Testing second-order perturbation theory for a linear rotor in an axial field

(a) A linear rotor has H = L² + V with V = 2 cos θ − 3 cos²θ, in units of its rotational constant. E₀ is its lowest energy with L_z = 2. Let C be the energy through second order in P = V. First order is too high and the second-order term is negative, which suggests E₀ ≥ C. Prove or refute this.
(b) As in (a), with V = 4 cos θ − 3 cos²θ.

Bounds are rounded outwards (lower ones down, upper ones up), and in the proof C is rounded towards E₀. Gaps and percentages come from the rounded numbers as printed.

(a) Writing ψ = f(θ) sin²θ e^(2iϕ) turns H into −∇² + V on f, where ∇²f = f″ + 5f′ cot θ, with weight sin⁵θ, and V gains the constant 6. With c = cos θ ∈ [−1, 1] and the constant 6 included, V = −3c² + 2c + 6.

Without P = 2c − 3c² the state is φ = 1, at energy 6. Averaging over the normalized measure, ⟨cⁿ⁺²⟩/⟨cⁿ⟩ = (n + 1)/(n + 7) and odd moments vanish, so ⟨c²⟩ = 1/7 and ⟨c⁴⟩ = 1/21. Then the first order is ⟨−3c² + 2c⟩ = −3/7. The correction gφ solves −∇²g = 3c² − 2c − 3/7, and matching powers gives g = 3c²/14 − c/3. The second order is
  ⟨g(P + 3/7)⟩ = ⟨−9c⁴/14 + 10c³/7 − 169c²/294 − c/7⟩ = −3/98 − 169/2058 = −116/1029
so C = 6 − 3/7 − 116/1029 = 5617/1029 > 5.4586.

Take f = 1 − c/2 + c²/4, so that f′ = (1/2 − c/2) sin θ. Averaging over the normalized measure, ⟨cⁿ⁺²⟩/⟨cⁿ⟩ = (n + 1)/(n + 7) and odd moments vanish, so ⟨c²⟩ = 1/7, ⟨c⁴⟩ = 1/21 and ⟨c⁶⟩ = 5/231. Then
  norm = ⟨c⁴/16 − c³/4 + 3c²/4 − c + 1⟩ = 1/336 + 3/28 + 1 = 373/336
  kinetic = ⟨−c⁴/4 + c³/2 − c/2 + 1/4⟩ = −1/84 + 1/4 = 5/21
  potential = ⟨−3c⁶/16 + 7c⁵/8 − 19c⁴/8 + 3c³ − c²/2 − 4c + 6⟩ = −5/1232 − 19/168 − 1/14 + 6 = 21479/3696
and E₀ ≤ (5/21 + 21479/3696)/(373/336) = 22359/4103 < 5.4495. That is less than C, so the claim is false.

A valid lower bound. For real W(θ), integrating ‖f′ + Wf‖² by parts gives H = A†A + U, with A = d/dθ + W and U = V + div W − W², where div W = W′ + 5W cot θ. As A†A ≥ 0, E₀ ≥ inf U, and a number lies under U if the difference can be written with no negative term. With W = (bc + a) sin θ, U = b²c⁴ + 2abc³ + (a² − b² + 7b − 3)c² + (−2ab + 6a + 2)c − a² − b + 6, and inf U is largest near a = −0.371 and b = 0.439. For W = (13c/30 − 11/30) sin θ,
  div W = 91c²/30 − 11c/5 − 13/30 and W² = −169c⁴/900 + 143c³/450 + 4c²/75 − 143c/450 + 121/900
  U = 169c⁴/900 − 143c³/450 − c²/50 + 53c/450 + 4889/900
  U − 27/5 = (1 − c)[(c + 1/3)²(689/2700 − 169c/900) + (c/1350 + 47/12150)] ≥ 0
so E₀ ≥ 27/5 = 5.4.

So 5.4000 ≤ E₀ ≤ 5.4495, a gap of 0.48% of the height above the bottom of the well (10.4). Numerically (uncertified) E₀ ≈ 5.43942. On the same scale the lower bound misses it by 0.38%, and the upper by 0.097%. C ≈ 5.45870 lies above the numerical E₀ by 0.19% of that scale.

(b) With c = cos θ ∈ [−1, 1] and the constant 6 included, V = −3c² + 4c + 6.

Without P = 4c − 3c² the state is φ = 1, at energy 6. Averaging over the normalized measure, ⟨cⁿ⁺²⟩/⟨cⁿ⟩ = (n + 1)/(n + 7) and odd moments vanish, so ⟨c²⟩ = 1/7 and ⟨c⁴⟩ = 1/21. Then the first order is ⟨−3c² + 4c⟩ = −3/7. The correction gφ solves −∇²g = 3c² − 4c − 3/7, and matching powers gives g = 3c²/14 − 2c/3. The second order is
  ⟨g(P + 3/7)⟩ = ⟨−9c⁴/14 + 20c³/7 − 757c²/294 − 2c/7⟩ = −3/98 − 757/2058 = −410/1029
so C = 6 − 3/7 − 410/1029 = 5323/1029 > 5.172.

Take f = 1 − c + c²/2, so that f′ = (1 − c) sin θ. Averaging over the normalized measure, ⟨cⁿ⁺²⟩/⟨cⁿ⟩ = (n + 1)/(n + 7) and odd moments vanish, so ⟨c²⟩ = 1/7, ⟨c⁴⟩ = 1/21 and ⟨c⁶⟩ = 5/231. Then
  norm = ⟨c⁴/4 − c³ + 2c² − 2c + 1⟩ = 1/84 + 2/7 + 1 = 109/84
  kinetic = ⟨−c⁴ + 2c³ − 2c + 1⟩ = −1/21 + 1 = 20/21
  potential = ⟨−3c⁶/4 + 4c⁵ − 17c⁴/2 + 8c³ + c² − 8c + 6⟩ = −5/308 − 17/42 + 1/7 + 6 = 5287/924
and E₀ ≤ (20/21 + 5287/924)/(109/84) = 6167/1199 < 5.144. That is less than C, so the claim is false.

A valid lower bound. With W = (bc + a) sin θ, U = b²c⁴ + 2abc³ + (a² − b² + 7b − 3)c² + (−2ab + 6a + 4)c − a² − b + 6, and inf U is largest near a = −0.712 and b = 0.386. For W = (2c/5 − 18/25) sin θ,
  div W = 14c²/5 − 108c/25 − 2/5 and W² = −4c⁴/25 + 72c³/125 − 224c²/625 − 72c/125 + 324/625
  U = 4c⁴/25 − 72c³/125 + 99c²/625 + 32c/125 + 3176/625
  U − 2517/500 = (c + 3/10)²[(1 − c)(64/125 − 4c/25) + 1249/74375] + (1369/74375)(c − 4/185)² ≥ 0
so E₀ ≥ 2517/500 = 5.034.

So 5.034 ≤ E₀ ≤ 5.144, a gap of 0.91% of the height above the bottom of the well (12.1). Numerically (uncertified) E₀ ≈ 5.1117. On the same scale the lower bound misses it by 0.64%, and the upper by 0.27%. C ≈ 5.1730 lies above the numerical E₀ by 0.51% of that scale.